Sharing the kinetic energy among the terms of the potential −4/r + 0.5√r + r in four dimensions

In the continuum in four dimensions, H = −∇² + V(r) (ħ = 1, mass ½), with V(r) = −4/r + 0.5√r + r. Bound the lowest level E for ℓ = 0, ℓ = 2 and ℓ = 4 by splitting H into three one-term problems. Errors, in brackets, are relative to the kinetic energy.

Bounds are rounded outwards (lower ones down, upper ones up), and the scaled levels ε are rounded down. Errors come from the printed numbers.

Give each term a share x of T = −∇². The lowest level of a sum is at least the sum of the lowest levels, which by scaling are 16ε/x for −4/r, 0.5^(4/5) x^(1/5) ε for 0.5√r and x^(1/3) ε for r. Each ε is the level for coefficients of unit size. It depends on λ, where the centrifugal term is (λ² − ¼)/r². For −1/r, ε = −1/(1 + 2λ)². Validated node counts bound ε from below in the other cases. The best shares make ⟨T⟩ equal in the pieces' own ground states. Next, λ²/r² can have its own shares y, so that a piece's kinetic part is proportional to x(−d²/dr² − 1/(4r²)) + yλ²/r², and its own λ is λ√(y/x). The best y make the pieces agree on ⟨1/r²⟩ too. Moments are uncertified, as is a piece's slack, which is its energy in the true state minus its lowest level. Errors are measured from the middle of the true level's interval.

For ℓ = 0, λ = 1, and the true level has 0.02753 < E < 0.02754, ⟨T⟩ ≈ 2.98 and ⟨1/r²⟩ ≈ 1.88. With ε = −1/9, 2.08626 and 2.87209, equal shares give −5.33333 + 0.96188 + 1.99140, or E ≥ −2.39 (81%), and ⟨T⟩ ≈ 16.0, 0.577 and 1.99. Shares 0.774, 0.043 and 0.183 give −2.2969 + 0.6386 + 1.6306, or E ≥ −0.028 (1.9%), with ⟨T⟩ ≈ 2.97, 2.97 and 2.97, and ⟨1/r²⟩ ≈ 1.98, 1.64 and 1.58. With both kinds of share:
term | x | y | own λ | ε | level | ⟨1/r²⟩ | share of slack
−4/r | 0.647 | 0.8433 | 1.1417 | −0.0927622 | −2.2940 | 1.89 | 38%
0.5√r | 0.063 | 0.0317 | 0.70935 | 1.94516 | 0.6427 | 1.89 | 6%
r | 0.29 | 0.125 | 0.65653 | 2.51113 | 1.6621 | 1.89 | 56%
This sums to E ≥ 0.010 (0.59%), so y removes 68% of the error. The radial function exp(−½r/b) has ⟨H⟩ ≈ 0.25/b² − 1.33333/b + 0.969311√b + 4b. At b = 0.288 that is 3.0141 − 4.6296 + 0.5202 + 1.1520, so E ≤ 0.057 (0.99%). The radial function exp(−½(r/b)^1.2) has ⟨H⟩ ≈ 0.51991/b² − 1.91399/b + 0.796029√b + 2.67301b. At b = 0.418 that is 2.97561 − 4.57892 + 0.51466 + 1.11732, so E ≤ 0.0287 (0.039%).

For ℓ = 2, λ = 3, and the true level has 3.933279 < E < 3.933280, ⟨T⟩ ≈ 2.33 and ⟨1/r²⟩ ≈ 0.208. With ε = −1/49, 2.81186 and 4.65816, equal shares give −0.980 + 1.296 + 3.230, or E ≥ 3.54 (17%), and ⟨T⟩ ≈ 2.94, 0.778 and 3.23. Shares 0.374, 0.0843 and 0.5417 give −0.8731 + 0.9848 + 3.7972, or E ≥ 3.908 (1.1%), with ⟨T⟩ ≈ 2.33, 2.34 and 2.34, and ⟨1/r²⟩ ≈ 0.222, 0.205 and 0.201. With both kinds of share:
term | x | y | own λ | ε | level | ⟨1/r²⟩
−4/r | 0.19 | 0.415 | 4.4337 | −0.0102705 | −0.86488 | 0.208
0.5√r | 0.096 | 0.0816 | 2.7659 | 2.74122 | 0.98531 | 0.208
r | 0.714 | 0.5034 | 2.5190 | 4.26411 | 3.81119 | 0.208
This sums to E ≥ 3.9316 (0.072%), so y removes 93% of the error. The radial function r² exp(−½(r/b)^1.5) has ⟨H⟩ ≈ 1.682077/b² − 1.466413/b + 0.855408√b + 2.990359b. At b = 0.85 that is 2.328134 − 1.725192 + 0.788647 + 2.541805, so E ≤ 3.93340 (0.0052%).

For ℓ = 4, λ = 5, and the true level has 6.027058 < E < 6.027059, ⟨T⟩ ≈ 2.63 and ⟨1/r²⟩ ≈ 0.0909. With ε = −1/121, 3.33036 and 6.14867, equal shares give −0.397 + 1.535 + 4.263, or E ≥ 5.40 (24%), and ⟨T⟩ ≈ 1.19, 0.921 and 4.26. Shares 0.224, 0.0897 and 0.6863 give −0.5903 + 1.1809 + 5.4236, or E ≥ 6.014 (0.50%), with ⟨T⟩ ≈ 2.64, 2.63 and 2.63, and ⟨1/r²⟩ ≈ 0.0958, 0.0909 and 0.0897. With both kinds of share:
term | x | y | own λ | ε | level | ⟨1/r²⟩
−4/r | 0.097 | 0.242 | 7.8975 | −0.00354517 | −0.584770 | 0.0909
0.5√r | 0.091 | 0.0896 | 4.9614 | 3.32147 | 1.181176 | 0.0909
r | 0.812 | 0.6684 | 4.5364 | 5.82056 | 5.430212 | 0.0909
This sums to E ≥ 6.02661 (0.017%), so y removes 97% of the error. The radial function r⁴ exp(−½(r/b)^1.6) has ⟨H⟩ ≈ 2.864906/b² − 1.219317/b + 0.925036√b + 3.468724b. At b = 1.04 that is 2.648767 − 1.172420 + 0.943355 + 3.607473, so E ≤ 6.02718 (0.0046%).